Closed-form bounds for a C₂₂H₁₆ hydrocarbon with four hexagons in the Hubbard model

The molecule is C₂₂H₁₆, with the SMILES C=Cc1ccc(-c2ccccc2)c2ccc3ccccc3c12. Its 22 carbons, numbered in that order, have one π orbital each, and the 25 bonds are 1–2–…–12, 13–14–…–22, 3–22, 6–13, 7–12, 13–22 and 16–21. The Hamiltonian is H = −t Σ hᵢⱼ + U Σ nᵢ↑nᵢ↓, where hᵢⱼ = Σσ (c†ᵢσ cⱼσ + h.c.) hops along a bond. Here t = 1 and U = 2, so energies are in units of t.

We bracket E₀, the lowest energy of this finite lattice model with 22 π electrons, from the bond graph and its spectrum. Working figures are rounded, while bounds come from interval arithmetic.

Bounds are rounded outwards (lower ones down, upper ones up), and working figures to the nearest. Gaps and percentages come from the printed bounds, and a percentage after “at least” is rounded down.

The graph is bipartite, with the 11 atoms 1, 3, 5, 7, 9, 11, 13, 15, 17, 19 and 21 on one sublattice and 11 on the other, so by Lieb's theorem the ground state has spin 0. Its adjacency matrix A has no zero eigenvalues, and the eigenvalues are ±x, where y = x² solves y¹¹ − 25y¹⁰ + 265y⁹ − … − 100 = 0. So x = 2.5156, 2.1809, 1.9555, 1.6577, 1.4507, 1.2548, 1 (three times), 0.6745 and 0.4580. Dropping the repulsion gives E₀ ≥ −2Σx ≥ −30.296.

At half filling the repulsion equals Σ(nᵢ − 1)². Shared equally among each atom's bonds, it leaves 25 dimers, whose lowest states are singlets at w/2 − √(w²/4 + 4), with w the mean of 2/degree over the two ends.

degrees | bonds | w | energy ≥
1 and 2 | 1 | 3/2 | −1.3861
2 and 2 | 9 | 1 | −1.5616
2 and 3 | 9 | 5/6 | −1.6263
3 and 3 | 6 | 2/3 | −1.6943

These add up to −40.2430, worse than dropping the repulsion. Give each atom all of its repulsion and half of each hop. Its d neighbours act as one orbital with hopping √d/2, so that star's lowest energy is 0.5 − √(0.25 + d). With one of degree 1, 14 of degree 2 and seven of degree 3, E₀ ≥ −0.6181 − 14×1.0000 − 7×1.3028 = −23.7377.

Langer and Mattis's bound splits H − 11 by spin, into two copies of Tσ + 0.5Σsᵢ(nᵢσ − ½), where Tσ is one spin's hopping and sᵢ = 2nᵢ,−σ − 1 = ±1 is conserved. With s the diagonal matrix of those signs, each is at least −½tr√(A² + 0.25 − 0.5(As + sA)). Changing sign on one sublattice reverses only the last term, so by concavity it can be dropped:
E₀ ≥ 11 − tr√(A² + 0.25) ≈ 11 − 2(2.5648 + 2.2375 + 2.0184 + 1.7315 + 1.5344 + 1.3507 + 3×1.1180 + 0.8396 + 0.6781) = −21.6180, and the certified bound is E₀ ≥ −21.619.

From above, the free determinant has double occupancy 1/4 on each atom, so E₀ ≤ 11 − 2Σx ≤ −19.295.

The free determinant Φ can also be mixed with Σ(nᵢ↑ − ½)(nᵢ↓ − ½)Φ. Φ's bond orders pᵢⱼ = (sign A)ᵢⱼ are 0.899 (1–2), 0.426 (2–3), 0.627 (3–4), 0.533 (3–22), 0.657 (4–5), 0.639 (5–6), 0.391 (6–7), 0.525 (6–13), 0.611 (7–8), 0.679 (8–9), 0.658 (9–10), 0.519 (13–14), 0.555 (13–22), 0.768 (14–15), 0.511 (15–16), 0.574 (16–17), 0.538 (16–21), 0.707 (17–18), 0.621 (18–19), 0.703 (19–20), 0.585 (20–21) and 0.474 (21–22) up to symmetry. Before rounding, they have Σp⁴ = 4.129 over all pairs and Σp³ = 6.092 over bonds. By Wick's theorem the new state has norm² v = (22 + 2×4.129)/16 = 1.891, and lies (30.295 + 2×6.092)/(4v) = 5.616 above Φ. This two-state mixture has about −19.295 + 2.808 − √(2.808² + 4v), and gives E₀ ≤ −20.417.

With the two-state mixture, −21.619 ≤ E₀ ≤ −20.417, a gap of 5.9% of that state's binding energy from separate atoms. A matrix-product state of bond dimension 200 reaches −20.758, so at least 28% of that gap is on the upper side. Redoing the closed-form constructions at other U gives:

U | E₀ ≥ | ≤ free determinant | ≤ two-state mixture | gap to the best of these
0.25 | −28.960 | −28.920 | −28.941 | 0.066%
0.5 | −27.703 | −27.545 | −27.628 | 0.27%
1 | −25.412 | −24.795 | −25.113 | 1.2%
3 | −18.656 | −13.795 | −15.977 | 17%
4 | −16.308 | −8.295 | −11.663 | 40%